Temple and Schur bounds for Cu₅ as an open chain of 5

All 5 sites are Cu²⁺ (s = 1/2). H = Σ J Sᵢ·Sⱼ over 4 bonds (model values, cm⁻¹):
J = 70 on 4–5
J = 60 on 1–2, 2–3, 3–4
Bound E(S), the lowest energy of total spin S, and find the ground state's spin.

Bounds are rounded outwards (lower ones down, upper ones up), and the terms of Schur's sum are rounded up. Errors and differences come from the printed numbers.

With S(…) summing spins, H is H₀ = 60 S(1,3)·S₂ + 70 S₄·S₅ plus V = 60 S₃·S₄. If S(1,3), S(1,2,3) and S(4,5) have spins a, b and c, H₀ has Kambe's levels ε = −30 a(a+1) + 30 b(b+1) + 35 c(c+1) − 75. Also 60 S₃·S₄ ≥ −60×(1/2)×(1/2 + 1) = −45.

By Weyl, a sector's nth level is at least its nth ε − 45; ρ is this bound for n = 2. Its first Kambe state has ⟨H⟩ = η ≥ E, where each bond of V adds J × projection factors × the dot product of the groups it joins. V's squared elements w to other states follow from 6j symbols, and only nonzero ones are listed. Temple gives E ≥ η − Σw/(ρ − η) if η < ρ. The Schur complement gives E ≥ L if L < ρ and Σ w/(ε − 45 − L) ≤ η − L.

S = 1/2, 5 multiplets: (a, b, c) = (1, 1/2, 0) at ε = −112.5, (0, 1/2, 0) at −52.5, (1, 1/2, 1) at −42.5, (0, 1/2, 1) at 17.5, …
  η = −112.5 + 0 = −112.5, and ρ = −97.5.
  To (1, 1/2, 1) at −42.5: w = 60²×1/12 = 300
  To (0, 1/2, 1) at 17.5: w = 60²×1/16 = 225
  To (1, 3/2, 1) at 47.5: w = 60²×1/24 = 150
  Temple: E ≥ −112.5 − 675/15 ≥ −157.50.
  Schur: L = −124.19 works, as 300/36.69 + 225/96.69 + 150/126.69 ≤ 8.177 + 2.328 + 1.184 = 11.689 ≤ 11.69.

S = 3/2, 4 multiplets: (a, b, c) = (1, 1/2, 1) at ε = −42.5, (1, 3/2, 0) at −22.5, (0, 1/2, 1) at 17.5, (1, 3/2, 1) at 47.5.
  η = −42.5 + 60×(2/3)×(1/2)×(1/2) = −32.5, and ρ = −67.5.
  To (1, 3/2, 0) at −22.5: w = 60²×1/48 = 75
  To (0, 1/2, 1) at 17.5: w = 60²×1/48 = 75
  To (1, 3/2, 1) at 47.5: w = 60²×5/144 = 125
  Temple fails, as η ≥ ρ.
  Schur: L = −69.73 works, as 75/2.23 + 75/42.23 + 125/72.23 ≤ 33.633 + 1.776 + 1.731 = 37.14 ≤ 37.23.

Diagonalization certifies −121.696 ≤ E(1/2) ≤ −121.695. Errors from that upper end, relative to η − E ≈ −112.5 + 121.695 = 9.195, with Schur and Ritz keeping the lowest Kambe states exactly:
  Weyl: ≥ −157.5 (389%)
  Temple: ≥ −157.50 (389%)
  1 state: ≥ −124.19 (27%), ≤ −112.5 (100%)
  2 states: ≥ −124.51 (31%), ≤ −112.50 (100%)
  3 states: ≥ −122.85 (13%), ≤ −118.23 (38%)
  4 states: ≥ −121.81 (1.3%), ≤ −121.06 (6.9%)
Schur's bound holds at every size, but need not rise with it.
Second-order perturbation theory, −112.5 − 300/70 − 225/130 − 150/160 ≈ −119.45, is too high by 24% of η − E.

For other spins Weyl gives E(5/2) ≥ 2.5 from (1, 3/2, 1). So S = 1/2 is lowest, by between −69.73 + 121.695 = 51.965 and −32.5 + 121.696 = 89.196 cm⁻¹.